The C3–C5 spin correlation in tropothione from density matrices under an energy cap

Tropothione, C₇H₆S, is the planar ring C(S)–CH–CH–CH–CH–CH–CH, numbered 1 to 7 in that order, with S8 on C1. The ring atoms lie on a circle in the yz plane, with z pointing from its centre to C1 and numbers increasing from +z towards +y, and outside bonds are radial. Its bonds, and their symmetric copies, are C1–C2 = 1.45, C2–C3 = 1.37, C3–C4 = 1.43, C4–C5 = 1.37, C1–S8 = 1.68 and C–H = 1.09 Å. Ĥ is the Coulomb Hamiltonian of 8 π electrons (56 more are frozen) in 8 orbitals: π₁² π₂² π₃² π₄² of Hartree–Fock (RHF) in cc-pVDZ, and the 4 virtual π combinations closest to the STO-3G space. Its rounded integrals define a finite-basis problem, not the continuum one. Energies are in mEh, with totals counted from E(RHF) = −666.065 Eh. The Fock levels are π₁ −523, π₂ −423 (26% on C1), π₃ −406 (27% each on C3 and C6), π₄ −283 (49% on S8), π₅ 114 (32% on C1), π₆ 124 (24% each on C2 and C7), π₇ 384 (28% on C1) and π₈ 390 (26% each on C4 and C5). Percentages are uncertified weights of orbitals on atoms and, below, of vectors in excitations i → a of the RHF determinant (only the largest are listed).

ψ is the lowest of 900 ¹A₁ states (in C₂v), and A is the C3–C5 spin correlation, the scalar product of the π spins on the two atoms, averaged over its C₂v images. Operators are projected on these states. Atomic orbitals are the valence STO-3G functions, projected on the active orbitals and Löwdin-orthogonalized. Enclose ⟨A⟩ in ψ by semidefinite programs over the 583 elements of the one- and two-electron density matrices, given the electron number N, the spin S and an upper bound U on the energy. Bounds are rounded outwards. Widths are taken from the printed bounds; other table entries, intermediate steps and diagnostics use unrounded values.

On the ¹A₁ states, verified factorizations give A₋ = −0.75 ≤ A ≤ A₊ = 0.25. Every state has ⟨O†O⟩ ≥ 0 for O ~ aa (D), a†a† (Q) and a†a (G), and ⟨O†O + OO†⟩ ≥ 0 for aaa (T1) and a†aa (T2). For O ~ a†a that keep its spin and spatial symmetry, the eigenstate ψ also obeys 13 Brillouin equations ⟨[Ĥ, O]⟩ = 0 (B) and, being the lowest, stability, ⟨[O†, [Ĥ, O]]⟩ ≥ 0 (St). So ⟨A⟩ lies between the extremes of A over all density matrices that pass these tests and have ⟨Ĥ⟩ ≤ U; no gap is needed. With U = −90.89, from full CI, verified dual solutions give these intervals, whose widths are in units of 0.0355, the distance from RHF's −0.0009 to the uncertified true 0.0346:
conditions | largest block | seconds | energy ≥ | ⟨A⟩ | width
D and occupations ≤ 2 | 21 | 0.74 | −1972 | [−2.86, 1.67] | 130
DQ | 21 | 1.1 | −910 | [−1.88, 0.88] | 78
DQG | 34 | 2.1 | −108 | [−0.06, 0.10] | 4.5
DQG + B | 34 | 2.2 | −108 | [−0.06, 0.10] | 4.5
DQG + T1 + T2 | 260 | 87 | −91.57 | [0.021, 0.048] | 0.76
DQG + T1 + T2 + B | 260 | 91 | −91.57 | [0.021, 0.047] | 0.73

B removes under 3% of the DQG width. It cannot raise the energy bound, since the relaxed set is closed under orbital rotations. T1 and T2 take the distance from that bound to U from 17.11 to 0.68, for which a square-root law predicts a width of 0.16×√(0.68/17.11) ≈ 0.032; it is 0.027. Keeping occupations between 0 and 2, DQG + B gives [−0.10, 0.11] without D, [−0.09, 0.11] without Q and [−1.88, 0.87] without G.

On states of this N and S, with the squares O†O sorted by O's spin, the DQG certificates read, with rounded multipliers, A + 0.06 ⪰ 0.00329(U − Ĥ) + squares, whose mean in ψ includes 44% from singlet G, 28% from triplet G and 15% from singlet D; and 0.10 − A ⪰ 0.00160(U − Ĥ) + squares, whose mean in ψ includes 49% from singlet G, 27% from triplet G and 14% from singlet D. DQG's extreme one-electron density matrices (uncertified) differ most in:
element | at the minimum | in ψ | at the maximum
π₆ | 0.124 | 0.106 | 0.204
π₄ | 1.883 | 1.900 | 1.807
π₃–π₆ | 0.038 | 0.029 | −0.027
π₃ | 1.910 | 1.926 | 1.862
The minimum has |⟨[Ĥ, O]⟩| = 13 for the rotation of π₆ into π₈, and a violated doublet T2 condition, led by a†(π₅) a(π₆) a(π₄). The maximum has |⟨[Ĥ, O]⟩| = 12 for the rotation of π₆ into π₈, and a violated doublet T2 condition, led by a†(π₅) a(π₆) a(π₄).

Looser caps give these intervals, beside the extremes over genuine states under the same cap:
cap U | all ¹A₁ states (uncertified) | DQG | DQG + B | DQG + B + St
none | – | [A₋, A₊] | [A₋, A₊] | [A₋, A₊]
0 (RHF) | [−0.18, 0.15] | [−0.27, 0.18] | [−0.27, 0.17] | [−0.27, 0.17]
−82.7 (CISD) | [−0.013, 0.075] | [−0.09, 0.12] | [−0.09, 0.11] | [−0.09, 0.11]
−90.89 (full CI) | [0.0329, 0.0362] | [−0.06, 0.10] | [−0.06, 0.10] | [−0.06, 0.10]

The RHF value, −0.0009, is first excluded by DQG + T1 + T2, and DQG + T1 + T2 + B proves that correlation in this space raises ⟨A⟩ by 0.021 to 0.048. ⟨A⟩ is positive, as DQG + T1 + T2 is the first to prove; RHF has it wrong.